Testing twelve moments of two boson modes

The a are boson annihilation operators. Does any state have these means?
  (a) ⟨a₁⟩ = 0.1, ⟨a₂⟩ = 0.4, ⟨a₁a₂⟩ = 0, ⟨a₁a₂²⟩ = 0.4, ⟨a₁†a₁⟩ = 0.35, ⟨a₂†a₂⟩ = 1.15, ⟨a₁²a₂²⟩ = −0.3, ⟨a₂†a₂²⟩ = 0.6, ⟨a₂†a₁a₂⟩ = 0, ⟨a₂†²a₂²⟩ = 1, ⟨a₂†a₁a₂²⟩ = 0.1, ⟨a₁†a₂†a₁a₂⟩ = 0.1
  (b) ⟨a₁⟩ = 0.2, ⟨a₂⟩ = 0.05, ⟨a₁a₂⟩ = −0.2, ⟨a₁a₂²⟩ = 0.3, ⟨a₁†a₁⟩ = 0.3, ⟨a₂†a₂⟩ = 0.85, ⟨a₁²a₂²⟩ = −0.4, ⟨a₂†a₂²⟩ = 0.3, ⟨a₂†a₁a₂⟩ = −0.3, ⟨a₂†²a₂²⟩ = 0.8, ⟨a₂†a₁a₂²⟩ = −0.2, ⟨a₁†a₂†a₁a₂⟩ = 0.15
  (c) ⟨a₁⟩ = 0.6, ⟨a₂⟩ = −0.1, ⟨a₁a₂⟩ = 0.1, ⟨a₁a₂²⟩ = 0, ⟨a₁†a₁⟩ = 0.9, ⟨a₂†a₂⟩ = 1.1, ⟨a₁²a₂²⟩ = −0.4, ⟨a₂†a₂²⟩ = 0.4, ⟨a₂†a₁a₂⟩ = 0.4, ⟨a₂†²a₂²⟩ = 0.3, ⟨a₂†a₁a₂²⟩ = −0.6, ⟨a₁†a₂†a₁a₂⟩ = 0.4
  (d) ⟨a₁⟩ = 0.16, ⟨a₂⟩ = 0.56, ⟨a₁a₂⟩ = 0.24, ⟨a₁a₂²⟩ = 0, ⟨a₁†a₁⟩ = 0.16, ⟨a₂†a₂⟩ = 0.96, ⟨a₁²a₂²⟩ = 0, ⟨a₂†a₂²⟩ = 0.32, ⟨a₂†a₁a₂⟩ = 0.16, ⟨a₂†²a₂²⟩ = 0.64, ⟨a₂†a₁a₂²⟩ = 0, ⟨a₁†a₂†a₁a₂⟩ = 0.16

(a) For A = x₁·a₂† + x₂·a₁†a₂† + x₃·a₁a₂ + x₄·a₂†a₂ with real x, every state has ⟨A†A⟩ = xᵀMx ≥ 0. Here Mᵢⱼ is the real part of ⟨Oᵢ†Oⱼ⟩, for the operators O in A. The given means are real, so the adjoint of each operator has the same mean:
  M₁₁ = 1 + ⟨a₂†a₂⟩; M₁₂ = ⟨a₁⟩ + ⟨a₂†a₁a₂⟩; M₁₃ = ⟨a₁a₂²⟩; M₁₄ = ⟨a₂⟩ + ⟨a₂†a₂²⟩
  M₂₂ = 1 + ⟨a₁†a₁⟩ + ⟨a₂†a₂⟩ + ⟨a₁†a₂†a₁a₂⟩; M₂₃ = ⟨a₁²a₂²⟩; M₂₄ = ⟨a₁a₂⟩ + ⟨a₂†a₁a₂²⟩
  M₃₃ = ⟨a₁†a₂†a₁a₂⟩; M₃₄ = ⟨a₂†a₁a₂²⟩
  M₄₄ = ⟨a₂†a₂⟩ + ⟨a₂†²a₂²⟩
With the given numbers, M = [[2.15, 0.1, 0.4, 1], [0.1, 2.6, −0.3, 0.1], [0.4, −0.3, 0.1, 0.1], [1, 0.1, 0.1, 2.15]]. No principal 2 × 2 minor is negative. Completing squares,
  20xᵀMx = 2(4x₁ − 3x₂ + x₃ + x₄)² + (1/11)(11x₁ + 26x₂ + 12x₄)² + (1/3377)(−224x₂ + 307x₄)² − (12990/307)x₂².

The squared forms are independent, so a negative coefficient makes xᵀMx negative for some x, and no state has these means. For example, A = a₂† − 6a₁a₂ − a₁†a₂† demands 2 − 2⟨a₁⟩ + ⟨a₁†a₁⟩ + 2⟨a₂†a₂⟩ − 12⟨a₁a₂²⟩ − 2⟨a₂†a₁a₂⟩ + 12⟨a₁²a₂²⟩ + 37⟨a₁†a₂†a₁a₂⟩ ≥ 0, but 2 − 2·0.1 + 0.35 + 2·1.15 − 12·0.4 + 12·(−0.3) + 37·0.1 = −0.25.

(b) With the given numbers, M = [[1.85, −0.1, 0.3, 0.35], [−0.1, 2.3, −0.4, −0.4], [0.3, −0.4, 0.15, −0.2], [0.35, −0.4, −0.2, 1.65]]. Completing squares,
  20xᵀMx = (1/3)(6x₁ − 8x₂ + 3x₃ − 4x₄)² + (1/25)(25x₁ + 14x₂ + 15x₄)² + (7/150)(−29x₂ + 20x₄)² − (1121/50)x₂².

No state has these means: A = a₂† − 4a₁a₂ − a₁†a₂† − a₂†a₂ demands 2 − 2⟨a₁⟩ − 2⟨a₂⟩ + 2⟨a₁a₂⟩ + ⟨a₁†a₁⟩ + 3⟨a₂†a₂⟩ − 8⟨a₁a₂²⟩ − 2⟨a₂†a₁a₂⟩ − 2⟨a₂†a₂²⟩ + 10⟨a₂†a₁a₂²⟩ + 8⟨a₁²a₂²⟩ + 17⟨a₁†a₂†a₁a₂⟩ + ⟨a₂†²a₂²⟩ ≥ 0, but 2 − 2·0.2 − 2·0.05 + 2·(−0.2) + 0.3 + 3·0.85 − 8·0.3 − 2·(−0.3) − 2·0.3 + 10·(−0.2) + 8·(−0.4) + 17·0.15 + 0.8 = −0.3.

(c) With the given numbers, M = [[2.1, 1, 0, 0.3], [1, 3.4, −0.4, −0.5], [0, −0.4, 0.4, −0.6], [0.3, −0.5, −0.6, 1.4]]. Completing squares,
  10xᵀMx = (−2x₂ + 2x₃ − 3x₄)² + (1/5)(3x₁ − 11x₂ + 5x₄)² + (1/145)(83x₁ + 29x₂)² − (821/29)x₁².

No state has these means: A = a₂† − 3a₁a₂ − a₁†a₂† − 2a₂†a₂ demands 2 − 2⟨a₁⟩ − 4⟨a₂⟩ + 4⟨a₁a₂⟩ + ⟨a₁†a₁⟩ + 6⟨a₂†a₂⟩ − 6⟨a₁a₂²⟩ − 2⟨a₂†a₁a₂⟩ − 4⟨a₂†a₂²⟩ + 16⟨a₂†a₁a₂²⟩ + 6⟨a₁²a₂²⟩ + 10⟨a₁†a₂†a₁a₂⟩ + 4⟨a₂†²a₂²⟩ ≥ 0, but 2 − 2·0.6 − 4·(−0.1) + 4·0.1 + 0.9 + 6·1.1 − 2·0.4 − 4·0.4 + 16·(−0.6) + 6·(−0.4) + 10·0.4 + 4·0.3 = −0.1.

(d) With the given numbers, M = [[1.96, 0.32, 0, 0.88], [0.32, 2.28, 0, 0.24], [0, 0, 0.16, 0], [0.88, 0.24, 0, 1.6]]. Completing squares,
  25xᵀMx = 4x₃² + (1/10)(11x₁ + 3x₂ + 20x₄)² + (1/3690)(369x₁ + 47x₂)² + (20480/369)x₂².

No square has a negative coefficient, which proves nothing by itself. But the means are those of (3 + 2a₂† + 2a₁†a₂† + 2a₂†²)|0⟩, of squared norm 25.